The order of the levels of a Song–Lin-type potential for bottom–charm mesons

In the continuum in three dimensions, H = −0.4∇² + V(r), in GeV and GeV⁻¹, for a reduced mass of 1.25, with V(r) = −0.6/√r + 0.5√r. A level's label starts with its number of radial nodes plus one. In what order do the lowest levels come, and how short a proof does each step have?

Bounds are rounded outwards (lower ones down, upper ones up), and each staircase's heights away from the curve that it bounds, sometimes with an extra margin. Gaps between levels come from the printed numbers.

At a fixed energy ε, w = √r times the radial function obeys w″ = Qw in the variable ln r, with Q = (ℓ + ½)² + 2.5r²(V − ε). By Sturm's theorem its zeros count the sector's levels below ε, and raising Q can only remove zeros. So a staircase above Q can prove that one level is below ε, and a staircase below Q that the next is above. The table lists consecutive levels from a validated integration, with the running number of states, not counting spin. It then gives the uncertified kinetic energy, the gap to the next level, between the middles of their intervals and relative to the lower one's kinetic energy, a separating ε, and the fewest steps found for the two staircases, with at most 60 each and round radii.

level | E between | states | ⟨T⟩ | gap | ε | steps
1s | 0.3874 and 0.3875 | 1 | 0.285 | 121% | 0.6 | 5 + 3
1p | 0.7317 and 0.7318 | 4 | 0.299 | 44% | 0.8 | 9 + 14
2s | 0.8645 and 0.8646 | 5 | 0.320 | 30% | 0.93 | 17 + 10
1d | 0.9589 and 0.9590 | 10 | 0.320 | 32% | 0.99 | 15 + 9
2p | 1.0606 and 1.0607 | 13 | 0.337 | 22% | 1.11 | 18 + 9
1f | 1.1356 and 1.1357 | 20 | 0.341 | 7.4% | – | none found
3s | 1.1608 and 1.1609 | 21 | 0.354 | 17% | 1.2 | 36 + 31
2d | 1.2200 and 1.2201 | 26 | 0.355 | 18% | 1.26 | 18 + 9
1g | 1.2830 and 1.2831 | 35 | 0.360 | – | – | –

Two of these pairs of staircases are written out below. On a step of height ±k², let a be k times its length in ln r. Then y = w′/w becomes k(y + k tanh a)/(k + y tanh a) for +k², and k(y − k tan a)/(k + y tan a) for −k². A finite first step starts w at y = k, and the last step adds a zero if it's entered with y < −k. A wall is an infinitely high step, which starts w at zero or ends the count. Each row gives the radius where a step ends, its height (proved in interval arithmetic), a, the new y and the zeros so far. The proof itself uses unrounded a and y.

For 1p < 0.8, Q = 2.25 − 1.5r^(3/2) − 2r² + 1.25r^(5/2), and a staircase above Q must give at least one zero:
r | height | a | y | zeros
0.91 | 2.26 | – | 1.503 | 0
1.35 | 0.28 | 0.2087 | 1.017 | 0
1.75 | −1.1 | 0.2722 | 0.5703 | 0
2.25 | −2.28 | 0.3795 | −0.02768 | 0
3.5 | −3.42 | 0.8171 | −2.030 | 0
4.1 | −1.27 | 0.1783 | −3.308 | 0
4.9 | 4.4 | 0.3739 | −5.861 | 0
6.4 | 25.58 | 1.351 | 110.0 | 1
∞ | wall | – | – | 1

For 2s > 0.8, Q = 0.25 − 1.5r^(3/2) − 2r² + 1.25r^(5/2), and a staircase below Q must give at most one zero:
r | height | a | y | zeros
0.115 | 0.17 | – | 0.4123 | 0
0.23 | 0.01 | 0.06931 | 0.3262 | 0
0.36 | −0.24 | 0.2195 | 0.1888 | 0
0.49 | −0.54 | 0.2266 | 0.01835 | 0
0.61 | −0.85 | 0.2020 | −0.1697 | 0
0.76 | −1.27 | 0.2478 | −0.4728 | 0
0.94 | −1.82 | 0.2868 | −0.9710 | 0
1.15 | −2.48 | 0.3175 | −1.867 | 0
1.45 | −3.41 | 0.4280 | −5.029 | 0
3.9 | −6.08 | 2.440 | −1.081 | 1
4.5 | −4.18 | 0.2926 | −2.018 | 1
5.2 | −0.88 | 0.1356 | −3.037 | 1
6.2 | 5.45 | 0.4106 | −4.310 | 1
∞ | 19.85 | – | k ≈ 4.455 | 1

For 1d < 0.99, Q = 6.25 − 1.5r^(3/2) − 2.475r² + 1.25r^(5/2), and a staircase above Q must give at least one zero:
r | height | a | y | zeros
1.15 | 6.26 | – | 2.502 | 0
1.55 | 2.9 | 0.5083 | 1.954 | 0
1.85 | 1.15 | 0.1897 | 1.607 | 0
2.15 | −0.17 | 0.06196 | 1.273 | 0
2.4 | −1.44 | 0.1320 | 0.9763 | 0
2.65 | −2.42 | 0.1541 | 0.6693 | 0
2.95 | −3.31 | 0.1951 | 0.2888 | 0
3.3 | −4.2 | 0.2298 | −0.1845 | 0
4.3 | −4.96 | 0.5895 | −1.772 | 0
4.8 | −3.45 | 0.2043 | −2.689 | 0
5.3 | −0.73 | 0.08466 | −3.767 | 0
5.9 | 4.3 | 0.2224 | −5.500 | 0
6.8 | 15.94 | 0.5668 | −11.77 | 0
9 | 69.03 | 2.329 | 9.276 | 1
∞ | wall | – | – | 1

For 2p > 0.99, Q = 0.025(90 − 60r^(3/2) − 99r² + 50r^(5/2)), and a staircase below Q must give at most one zero:
r | height | a | y | zeros
0.68 | 0.74 | – | 0.8602 | 0
1 | −0.48 | 0.2672 | 0.5005 | 0
1.3 | −1.75 | 0.3471 | 0.01932 | 0
1.65 | −3.3 | 0.4331 | −0.8166 | 0
2.15 | −5.45 | 0.6179 | −3.295 | 0
5.1 | −9.42 | 2.651 | −1.053 | 1
6 | −5.98 | 0.3974 | −2.538 | 1
7.1 | 1.33 | 0.1941 | −4.007 | 1
∞ | 17 | – | k ≈ 4.123 | 1